The transverse-field Ising model on a 7-site fragment of the face-centred cubic lattice, at Γ = 4

With Pauli matrices on 7 sites, H = C − Γ Σ Xᵢ and C = Σ J ZᵢZⱼ over 12 bonds:
J = 2 on 5–7, 6–7
J = 1 on 1–2, 1–3, 1–4, 2–4, 2–5, 3–4, 3–6
J = −1 on 2–7, 3–7, 4–7
Bound the lowest energy E₀.

Bounds are rounded outwards (lower ones down, upper ones up), and the values g(b) are rounded down before they are summed. Errors come from the printed bounds.

C is least, −10, in 4 configurations, such as {1,5,6} down, which frustrates 2–4, 3–4. So −10 − 7×4 = −38 ≤ E₀ ≤ −28, the energy with every X = 1. Give each site half of its bonds' energy, of size at most ½Σ|J|. Xᵢ anticommutes with that, so E₀ ≥ −3×√(4² + 1.5²) − 3×√(4² + 2²) − √(4² + 3.5²) ≥ −31.548.

No off-diagonal element is positive, so E₀ ≥ min Hψ/ψ over configurations, for any ψ > 0 (Barta). Take ψ = r^(C/2) with r = 0.888. If flipping site i raises C by 2bᵢ, then Hψ/ψ = Σ g(bᵢ) with g(b) = −b/2 − 4×0.888ᵇ, which is at least −5.242 at b = 7, −4.709 at 5, −4.488 at 4, −4.301 at 3, −4.155 at 2, −4.052 at 1, −4 at 0, −4.005 at −1, −4.073 at −2, −4.213 at −3, −4.433 at −4, −4.745 at −5, −5.687 at −7. The worst configuration at each value of C:
C | configurations | down spins of the worst | Hψ/ψ
−10 | 4 | {1,5,6} | g(7) + 3g(3) + 2g(2) + g(0) ≥ −30.455
−8 | 2 | {4,5,6} | g(5) + 2g(3) + 3g(2) + g(−1) ≥ −29.781
−6 | 4 | {1,2,5,6} | g(5) + g(3) + 2g(2) + 2g(1) + g(−2) ≥ −29.497
−4 | 24 | {5,6} | g(7) + 2g(3) + 2g(0) + g(−2) + g(−3) ≥ −30.13
−2 | 22 | {1,2,4,5,6} | g(4) + 2g(3) + g(1) + g(−1) + g(−2) + g(−4) ≥ −29.653
0 | 16 | {2,3} | 3g(2) + g(1) + 2g(−1) + g(−5) ≥ −29.272
2 | 26 | {1,2,3} | g(4) + 2g(0) + 3g(−1) + g(−5) ≥ −29.248
4 | 16 | {2,3,4} | g(3) + 2g(0) + 2g(−1) + g(−2) + g(−7) ≥ −30.071
6 | 6 | {1…6} | 3g(1) + g(−3) + 3g(−4) ≥ −29.668
8 | 6 | {1…5} | g(1) + g(−1) + g(−2) + 2g(−3) + 2g(−4) ≥ −29.422
10 | 2 | {1,2,3,4} | 2g(−1) + 2g(−2) + g(−3) + g(−4) + g(−7) ≥ −30.489
So Barta's bound is E₀ ≥ −30.489.

The eigenvector certifies −29.16063 ≤ E₀ ≤ −29.16062. It has mean X ≈ 0.96, and weight ≈ 0.11 on the 4 minima of C. Optimized Barta and Rayleigh bounds, with sizes counted after symmetry, and errors from that upper end relative to the 1.16062 that it gains below −28:
  log ψ ∝ C (1 parameter): −30.462 (112%) and −29.138 (1.9%)
  a weight per bond (7 parameters): −29.817 (57%) and −29.145 (1.3%)
  + ZᵢZⱼ at distance 2 (13 parameters): −29.250 (7.7%) and −29.16040 (0.019%)
  + any function of each bᵢ (23 parameters): −29.179 (1.6%) and −29.16060 (<0.01%)
Minimizing ⟨H⟩ subject only to ⟨O†O⟩ ≥ 0 needs no enumeration. It gives −29.202 (3.6%; 44 moments) with O spanned by 1 and single Paulis, −29.202 (3.6%; 90 moments) with bond ZZ too and −29.16073 (<0.01%; 460 moments, 0.2 s) with all bond strings.

The two simple lower bounds at other fields, each retuned, with wC shared out among the sites and the rest bounded by C's minimum:
Γ | w | anticommutation ≥ | r | Barta ≥ | E₀ ≤
0.25 | 0.15 | −11.27 | 0.573 | −10.57 | −10.31
1 | 0.5 | −15.01 | 0.719 | −13.25 | −12.09
3 | 1 | −25.49 | 0.8584 | −24.15 | −22.58
10 | 1 | −71.53 | 0.9517 | −71.05 | −70.45